A ground-state mean from energy bounds: a multi-spin Ising model in a transverse field on an infinite sawtooth chain

Each site has a spin ½ with Pauli matrices X, Y, Z, and a string is a product of these. H is the sum of h over all shifts of the site numbers by multiples of 2. Its ground-state energy is e₀ for each copy of h. Enclose ⟨O⟩ in any ground state that those shifts leave unchanged, for
  (a) h = −Z₁Z₂Z₃ − 2X₁ − 2X₂
    O = Z₁Z₂Z₃
  (b) h = Z₁Z₂Z₃ − X₁ − X₂
    O = −Z₁Z₂Z₃
  (c) h = −3Z₁Z₂Z₃ − 3X₁ − 2X₂
    O = Z₁Z₂Z₃

Bounds are rounded outwards (lower ones down, upper ones up). Percentages come from the rounded numbers as printed.

(a) For an upper bound, start from the state with X₁ = X₂ = 1, repeated every two sites. With c = cos θ and s = sin θ, U = exp(iθG/2) has U†PU = cP + i·sPG if P anticommutes with G. Apply U, with all its repeats, for
  G = Z₁Y₂Z₃, c₁ = 40/41, s₁ = 9/41
Only products of the fixed strings have nonzero means in the starting state, so ⟨Z₁Z₂Z₃⟩ = s₁ = 9/41, ⟨X₁⟩ = c₁² = 1600/1681, ⟨X₂⟩ = c₁ = 40/41. This gives ⟨h⟩ = −9/41 − 2·(1600/1681) − 2·(40/41) = −6849/1681 ≤ −4.0743.

From here on, consider only states that H's shifts leave unchanged, so that a string and its shifts have the same mean. If K = h + λO has ⟨K⟩ ≥ L in every such state, then in a ground state λ⟨O⟩ is at least L minus the trial energy.

For λ = 1/2, K = −(1/2)Z₁Z₂Z₃ − 2X₁ − 2X₂. On any set of mutually anticommuting strings P, Σ⟨P⟩² ≤ 1, because the operator Σ⟨P⟩P has the mean Σ⟨P⟩² and squares to that same number. These inequalities can be added with weights. The weighted sets
  1 × {Z₁Z₂Z₃, X₁}
  1 × {Z₁Z₂Z₃, X₂}
add up to 2⟨Z₁Z₂Z₃⟩² + ⟨X₁⟩² + ⟨X₂⟩² ≤ 2. By Cauchy–Schwarz, with each squared coupling divided by its coefficient in that sum,
  ⟨K⟩² ≤ 2·((1/4)/2 + 4 + 4) = 65/4,
so ⟨O⟩ ≥ (−√(65/4) + 4.0743)/(1/2) ≥ 0.086.

For λ = −1/2, K = −(3/2)Z₁Z₂Z₃ − 2X₁ − 2X₂. The weighted sets
  1 × {Z₁Z₂Z₃, X₁}
  1 × {Z₁Z₂Z₃, X₂}
add up to 2⟨Z₁Z₂Z₃⟩² + ⟨X₁⟩² + ⟨X₂⟩² ≤ 2. By Cauchy–Schwarz,
  ⟨K⟩² ≤ 2·((9/4)/2 + 4 + 4) = 73/4,
so ⟨O⟩ ≤ (√(73/4) − 4.0743)/(1/2) ≤ 0.396.

Hence 0.086 ≤ ⟨O⟩ ≤ 0.396, which is 16% of [−1, 1]. Numerically (uncertified, on a ring of 12 sites) ⟨O⟩ ≈ 0.167.

(b) For an upper bound, start from the state with X₁ = X₂ = 1, repeated every two sites. Apply U, with all its repeats, for
  G = Z₁Y₂Z₃, c₁ = 24/25, s₁ = −7/25
Then ⟨Z₁Z₂Z₃⟩ = s₁ = −7/25, ⟨X₁⟩ = c₁² = 576/625, ⟨X₂⟩ = c₁ = 24/25. This gives ⟨h⟩ = −7/25 − 576/625 − 24/25 = −2.1616.

For λ = 1/2, K = (1/2)Z₁Z₂Z₃ − X₁ − X₂. The weighted sets
  1 × {Z₁Z₂Z₃, X₁}
  1 × {Z₁Z₂Z₃, X₂}
add up to 2⟨Z₁Z₂Z₃⟩² + ⟨X₁⟩² + ⟨X₂⟩² ≤ 2. By Cauchy–Schwarz,
  ⟨K⟩² ≤ 2·((1/4)/2 + 1 + 1) = 17/4,
so ⟨O⟩ ≥ (−√(17/4) + 2.1616)/(1/2) ≥ 0.200.

For λ = −1, K = 2Z₁Z₂Z₃ − X₁ − X₂. The weighted sets
  1 × {Z₁Z₂Z₃, X₁}
  1 × {Z₁Z₂Z₃, X₂}
add up to 2⟨Z₁Z₂Z₃⟩² + ⟨X₁⟩² + ⟨X₂⟩² ≤ 2. By Cauchy–Schwarz,
  ⟨K⟩² ≤ 2·(4/2 + 1 + 1) = 8,
so ⟨O⟩ ≤ (√8 − 2.1616) ≤ 0.667.

Hence 0.200 ≤ ⟨O⟩ ≤ 0.667, which is 23% of [−1, 1]. Numerically ⟨O⟩ ≈ 0.332.

(c) For an upper bound, start from the state with X₁ = X₂ = 1, repeated every two sites. Apply U, with all its repeats, for
  G = Z₁Y₂Z₃, c₁ = 12/13, s₁ = 5/13
Then ⟨Z₁Z₂Z₃⟩ = s₁ = 5/13, ⟨X₁⟩ = c₁² = 144/169, ⟨X₂⟩ = c₁ = 12/13. This gives ⟨h⟩ = −3·(5/13) − 3·(144/169) − 2·(12/13) = −939/169 ≤ −5.5562.

For λ = 2, K = −Z₁Z₂Z₃ − 3X₁ − 2X₂. The weighted sets
  3 × {Z₁Z₂Z₃, X₁}
  2 × {Z₁Z₂Z₃, X₂}
add up to 5⟨Z₁Z₂Z₃⟩² + 3⟨X₁⟩² + 2⟨X₂⟩² ≤ 5. By Cauchy–Schwarz,
  ⟨K⟩² ≤ 5·(1/5 + 9/3 + 4/2) = 26,
so ⟨O⟩ ≥ (−√26 + 5.5562)/2 ≥ 0.228.

For λ = −3, K = −6Z₁Z₂Z₃ − 3X₁ − 2X₂. The weighted sets
  3 × {Z₁Z₂Z₃, X₁}
  2 × {Z₁Z₂Z₃, X₂}
add up to 5⟨Z₁Z₂Z₃⟩² + 3⟨X₁⟩² + 2⟨X₂⟩² ≤ 5. By Cauchy–Schwarz,
  ⟨K⟩² ≤ 5·(36/5 + 9/3 + 4/2) = 61,
so ⟨O⟩ ≤ (√61 − 5.5562)/3 ≤ 0.752.

Hence 0.228 ≤ ⟨O⟩ ≤ 0.752, which is 26% of [−1, 1]. Numerically ⟨O⟩ ≈ 0.378.